Magnetization curves of an Ising model on the three-layer fcc(100) film, with J₁, J₁′, J₁″ and J₂″

The infinite three-layer fcc(100) film consists of the integer points (x, y, z) with x + y + z even and z = 0, 2 (type A) or 1 (type B), with metric R² = x² + y² + z². Each site has a spin σ = ±1, and H = Σ J σᵢσⱼ, counting each pair once, with couplings labelled by symmetry class.

class | R² | example | pairs per site
1 | 2 | (0,0,0) to (1,0,1), A–B | 8/3
1′ | 2 | (0,0,0) to (1,1,0), A–A | 4/3
1″ | 2 | (1,0,1) to (0,1,1), B–B | 2/3
2″ | 4 | (0,0,0) to (0,0,2), A–A, Δz = ±2 | 1/3

Bound the least energy per site E₀ at each magnetization M from 0 to 1, for (J₁, J₁′, J₁″, J₂″) = (8, 7, 1, −4), (10, 3, −2, 3) and (20, 20, 20, 9).

With spatial averages M = ⟨σ⟩ and C = ⟨σᵢσⱼ⟩, the energy per site is E = (8/3)J₁C₁ + (4/3)J₁′C₁′ + (2/3)J₁″C₁″ + (1/3)J₂″C₂″. An inequality that holds in every state of a small cluster can be averaged over all the cluster's symmetry images. That makes it a linear constraint on these moments in any configuration, periodic or not. Below, a, b, c, … are the values on a cluster's sites, in order, and brackets give the classes of their pairs. Coexisting domains of two structures attain the chord between their points (M, E). Kanamori's method proves a chord to be E₀ by writing E minus the chord as a sum of nonnegative terms. Overall M = (2M_A + M_B)/3.

For (8, 7, 1, −4), E = (64/3)C₁ + (28/3)C₁′ + (2/3)C₁″ − (4/3)C₂″. A search of periodic cells suggests these structures, with moments (M_A, M_B, C₁, C₁′, C₁″, C₂″):
I: σ = −1 on type A and σ = +1 on type B; (−1, 1, −1, 1, 1, 1); M = −1/3, E = −38/3
II: σ = +1 on type A and σ = −1 on type B; (1, −1, −1, 1, 1, 1); M = 1/3, E = −38/3
III: σ = −1 only where 2x + z ≡ 1 mod 4 (6-site cell); (1, 0, 0, 1, −1, 1); M = 2/3, E = 22/3
IV: σ = +1 everywhere; (1, 1, 1, 1, 1, 1); M = 1, E = 30

On the equilateral triangle a (0,0,0), b (1,0,1), c (0,1,1) [types ABB; ab, ac in class 1; bc in 1″], ⟨(a+b+c)²⟩ = 3 + 4C₁ + 2C₁″ ≥ 1, as the sum is odd, so L₁ = 1 + 2C₁ + C₁″ ≥ 0.
On the equilateral triangle a (0,0,0), b (1,1,0), c (1,0,1) [types AAB; ac, bc in 1; ab in 1′], (a+b+c)² ≥ 1 gives L₂ = 1 + 2C₁ + C₁′ ≥ 0.
Chord I–II is exact, as E + 38/3 = (2/3)L₁ + (28/3)L₂ + (4/3)(1 + C₁) + (4/3)(1 − C₂″) ≥ 0.
On (0,0,0), (1,1,0) [types AA; in class 1′], L₃ = ⟨(1−a)(1−b)⟩ = 1 − 2M_A + C₁′ ≥ 0.
On (0,0,0), (1,0,1) [types AB; in class 1], L₄ = ⟨(1−a)(1−b)⟩ = 1 − M_A − M_B + C₁ ≥ 0.
Chord II–III is exact, as E − (60M − 98/3) = (2/3)L₁ + (28/3)L₃ + 20L₄ + (4/3)(1 − M_A) + (4/3)(1 − C₂″) ≥ 0.
On (1,0,1), (0,1,1) [types BB; in class 1″], L₅ = ⟨(1−a)(1−b)⟩ = 1 − 2M_B + C₁″ ≥ 0.
Chord III–IV is exact, as E − (68M − 38) = (28/3)L₃ + (64/3)L₄ + (2/3)L₅ + (16/3)(1 − M_A) + (4/3)(1 − C₂″) ≥ 0.

So in a field, with energy E − hM, M = 1/3 for 0 < h < 60, M = 2/3 for 60 < h < 68 and M = 1 for h > 68. A linear program at fixed M also bounds E₀, starting from the range that the one-site moments leave each term alone (Fréchet's inequalities). At the M of II and III these already give E₀ ≥ −38/3 and 22/3, which they attain. The L add nothing there.

For (10, 3, −2, 3), E = (80/3)C₁ + 4C₁′ − (4/3)C₁″ + C₂″. The candidates are:
I: M = −1/3, E = −23
II: M = 1/3, E = −23
IV: M = 1, E = 91/3

On (0,0,0), (1,0,1), (0,0,2) [types ABA; ab, bc in 1; ac in 2″], (a+b+c)² ≥ 1 gives L₆ = 1 + 2C₁ + C₂″ ≥ 0.
Chord I–II is exact, as E + 23 = 4L₂ + L₆ + (50/3)(1 + C₁) + (4/3)(1 − C₁″) ≥ 0.
On (0,0,0), (0,0,2) [types AA; in class 2″], L₇ = ⟨(1−a)(1−b)⟩ = 1 − 2M_A + C₂″ ≥ 0.
Chord II–IV is exact, as E − (80M − 149/3) = 4L₃ + (80/3)L₄ + L₇ + (50/3)(1 − M_A) + (4/3)(1 − C₁″) ≥ 0.
So M = 1/3 for 0 < h < 80 and M = 1 for h > 80.

For (20, 20, 20, 9), E = (160/3)C₁ + (80/3)C₁′ + (40/3)C₁″ + 3C₂″. The candidates are:
V: σ = −1 only where 2x + z ≡ 0, 3 mod 4 (6-site cell); (0, 0, 0, −1, −1, −1); M = 0, E = −43
VI: σ = −1 only where 2x + z ≡ 0 mod 4 (6-site cell); (0, 1, 0, −1, 1, −1); M = 1/3, E = −49/3
III: M = 2/3, E = 49/3
IV: M = 1, E = 289/3

On the regular tetrahedron a (0,0,0), b (1,1,0), c (1,0,1), d (0,1,1) [types AABB; ac, ad, bc, bd in 1; ab in 1′; cd in 1″], ⟨(a+b+c+d−1)²⟩ = 5 − 4M_A − 4M_B + 8C₁ + 2C₁′ + 2C₁″ ≥ 1, so L₈ = 2 − 2M_A − 2M_B + 4C₁ + C₁′ + C₁″ ≥ 0.
Chord V–VI is exact, as E − (80M − 43) = (40/3)L₃ + (40/3)L₈ + 3(1 + C₂″) ≥ 0.
Chord VI–III is exact, as E − (98M − 49) = (89/6)L₃ + 6L₄ + (3/2)L₅ + 3L₇ + (71/6)L₈ ≥ 0.
Chord III–IV is exact, as E − (240M − 431/3) = (80/3)L₃ + (160/3)L₄ + (40/3)L₅ + 3L₇ + (142/3)(1 − M_A) ≥ 0.
So M = 0 for 0 < h < 80, M = 1/3 for 80 < h < 98, M = 2/3 for 98 < h < 240 and M = 1 for h > 240.

The searches whose results were kept took under 0.01 s, with candidate clusters and inequalities already listed.